The total spin of the ground state of a Heisenberg magnet on a graph of five sites and seven bonds

Site i has spin sᵢ and spin vector Sᵢ (ħ = 1). How large can the total spin of a ground state be, and how much does a larger spin cost?
  (a) H = 3S₁·S₂ + 3S₁·S₃ + 2S₂·S₃ + 3S₂·S₄ + 3S₂·S₅ + 3S₃·S₄ + 3S₃·S₅, with spin 1/2 on sites 1, 4 and 5; 1 on sites 2 and 3
  (b) H = S₁·S₂ + S₁·S₃ + S₂·S₃ + S₂·S₄ + S₂·S₅ + S₃·S₄ + S₃·S₅, with spin 1/2 on sites 1, 4 and 5; 1 on sites 2 and 3

Bounds are rounded outwards (lower ones down, upper ones up). Percentages come from the rounded numbers as printed.

(a) First take the state with
  S₁ + S₄ + S₅ (spin 3/2) and S₂ + S₃ (spin 2) coupled to spin 1/2 up, with scalar product −9/2 and ⟨S₁ᶻ⟩ = ⟨S₄ᶻ⟩ = ⟨S₅ᶻ⟩ = −1/6, ⟨S₂ᶻ⟩ = ⟨S₃ᶻ⟩ = 1/2
In a group of sites at its largest spin p, Sᵢ acts as sᵢ/p times the group's spin, and an inner bond gives sᵢsⱼ. The moments follow from a rule: if spins p and q are coupled to total spin S with Sᶻ = S, the first has the mean z component [S(S+1) + p(p+1) − q(q+1)]/(2S + 2). This gives ⟨H⟩ = 3·(−3/4) + 3·(−3/4) + 2 + 3·(−3/4) + 3·(−3/4) + 3·(−3/4) + 3·(−3/4) = −23/2 = −11.5.

Over all pairs of a group with total spin S, Σ Sᵢ·Sⱼ = [S(S+1) − Σ sᵢ(sᵢ+1)]/2. Two groups of sites whose spins add up to p and q have, at total spin S, a scalar product of at least [S(S+1) − p(p+1) − q(q+1)]/2. When a block's field μ equals one of its allowed values of S, S(S+1)/2 − μS is least there. A multiplet of spin 3/2 or more has a member with Σᵢ Sᵢᶻ ≥ 3/2. On it, write H as the sum of the left sides in
  (4/3)[S₂·(S₁ + S₄ + S₅) − (3/2)(S₁ + S₂ + S₄ + S₅)ᶻ] ≥ (4/3)[(15/4 − 2 − 15/4)/2 − 9/4] = −13/3
  (4/3)[S₃·(S₁ + S₄ + S₅) − (3/2)(S₁ + S₃ + S₄ + S₅)ᶻ] ≥ −13/3
  (S₂ + S₃)·(S₁ + S₄ + S₅) − (3/2)(S₁ + S₂ + S₃ + S₄ + S₅)ᶻ ≥ (15/4 − 6 − 15/4)/2 − 9/4 = −21/4
  (2/3)[S₁·S₂ + S₁·S₃ + S₂·S₃ − (3/2)(S₁ + S₂ + S₃)ᶻ] ≥ (2/3)[(15/4 − 3/4 − 2·2)/2 − 9/4] = −11/6
  (2/3)[S₂·S₃ + S₂·S₄ + S₃·S₄ − (3/2)(S₂ + S₃ + S₄)ᶻ] ≥ (2/3)[(15/4 − 2·2 − 3/4)/2 − 9/4] = −11/6
  (2/3)[S₂·S₃ + S₂·S₅ + S₃·S₅ − (3/2)(S₂ + S₃ + S₅)ᶻ] ≥ −11/6
  (13/2)Σᵢ Sᵢᶻ ≥ 39/4
The shared terms add up: 4/3 + 1 + 2/3 = 3 for S₁·S₂, S₂·S₄, S₂·S₅, S₁·S₃, S₃·S₄, S₃·S₅; −(4/3)·(3/2) − 1·(3/2) − (2/3)·(3/2) − (2/3)·(3/2) − (2/3)·(3/2) + 13/2 = 0 for S₂ᶻ, S₃ᶻ; −(4/3)·(3/2) − (4/3)·(3/2) − 1·(3/2) − (2/3)·(3/2) + 13/2 = 0 for S₁ᶻ, S₄ᶻ, S₅ᶻ; 2/3 + 2/3 + 2/3 = 2 for S₂·S₃. So its energy is at least −29/3 ≥ −9.6667.

Every ground state therefore has spin 1/2, and reaching spin 3/2 costs at least −29/3 + 23/2 = 11/6 ≥ 1.8333. Numerically (uncertified) the two energies are −11.500 and −7.000, so that is 41% of the true cost.

(b) First take the state with
  S₁ + S₄ + S₅ (spin 3/2) and S₂ + S₃ (spin 2) coupled to spin 1/2 up, with scalar product −9/2 and ⟨S₁ᶻ⟩ = ⟨S₄ᶻ⟩ = ⟨S₅ᶻ⟩ = −1/6, ⟨S₂ᶻ⟩ = ⟨S₃ᶻ⟩ = 1/2
This gives ⟨H⟩ = −3/4 − 3/4 + 1 − 3/4 − 3/4 − 3/4 − 3/4 = −7/2 = −3.5.

A multiplet of spin 3/2 or more has a member with Σᵢ Sᵢᶻ ≥ 3/2. On it, write H as the sum of the left sides in
  (2/3)[S₂·(S₁ + S₄ + S₅) − (3/2)(S₁ + S₂ + S₄ + S₅)ᶻ] ≥ (2/3)[(15/4 − 2 − 15/4)/2 − 9/4] = −13/6
  (2/3)[S₃·(S₁ + S₄ + S₅) − (3/2)(S₁ + S₃ + S₄ + S₅)ᶻ] ≥ −13/6
  (1/3)[S₁·S₂ + S₁·S₃ + S₂·S₃ − (3/2)(S₁ + S₂ + S₃)ᶻ] ≥ (1/3)[(15/4 − 3/4 − 2·2)/2 − 9/4] = −11/12
  (1/3)[S₂·S₃ + S₂·S₄ + S₃·S₄ − (3/2)(S₂ + S₃ + S₄)ᶻ] ≥ (1/3)[(15/4 − 2·2 − 3/4)/2 − 9/4] = −11/12
  (1/3)[S₂·S₃ + S₂·S₅ + S₃·S₅ − (3/2)(S₂ + S₃ + S₅)ᶻ] ≥ −11/12
  (5/2)Σᵢ Sᵢᶻ ≥ 15/4
Here 2/3 + 1/3 = 1 for S₁·S₂, S₂·S₄, S₂·S₅, S₁·S₃, S₃·S₄, S₃·S₅; −(2/3)·(3/2) − (1/3)·(3/2) − (1/3)·(3/2) − (1/3)·(3/2) + 5/2 = 0 for S₂ᶻ, S₃ᶻ; −(2/3)·(3/2) − (2/3)·(3/2) − (1/3)·(3/2) + 5/2 = 0 for S₁ᶻ, S₄ᶻ, S₅ᶻ; 1/3 + 1/3 + 1/3 = 1 for S₂·S₃. So its energy is at least −10/3 ≥ −3.3334.

Every ground state therefore has spin 1/2, and reaching spin 3/2 costs at least −10/3 + 7/2 = 1/6 ≥ 0.1666. Numerically the two energies are −3.500 and −2.000, so that is 11% of the true cost.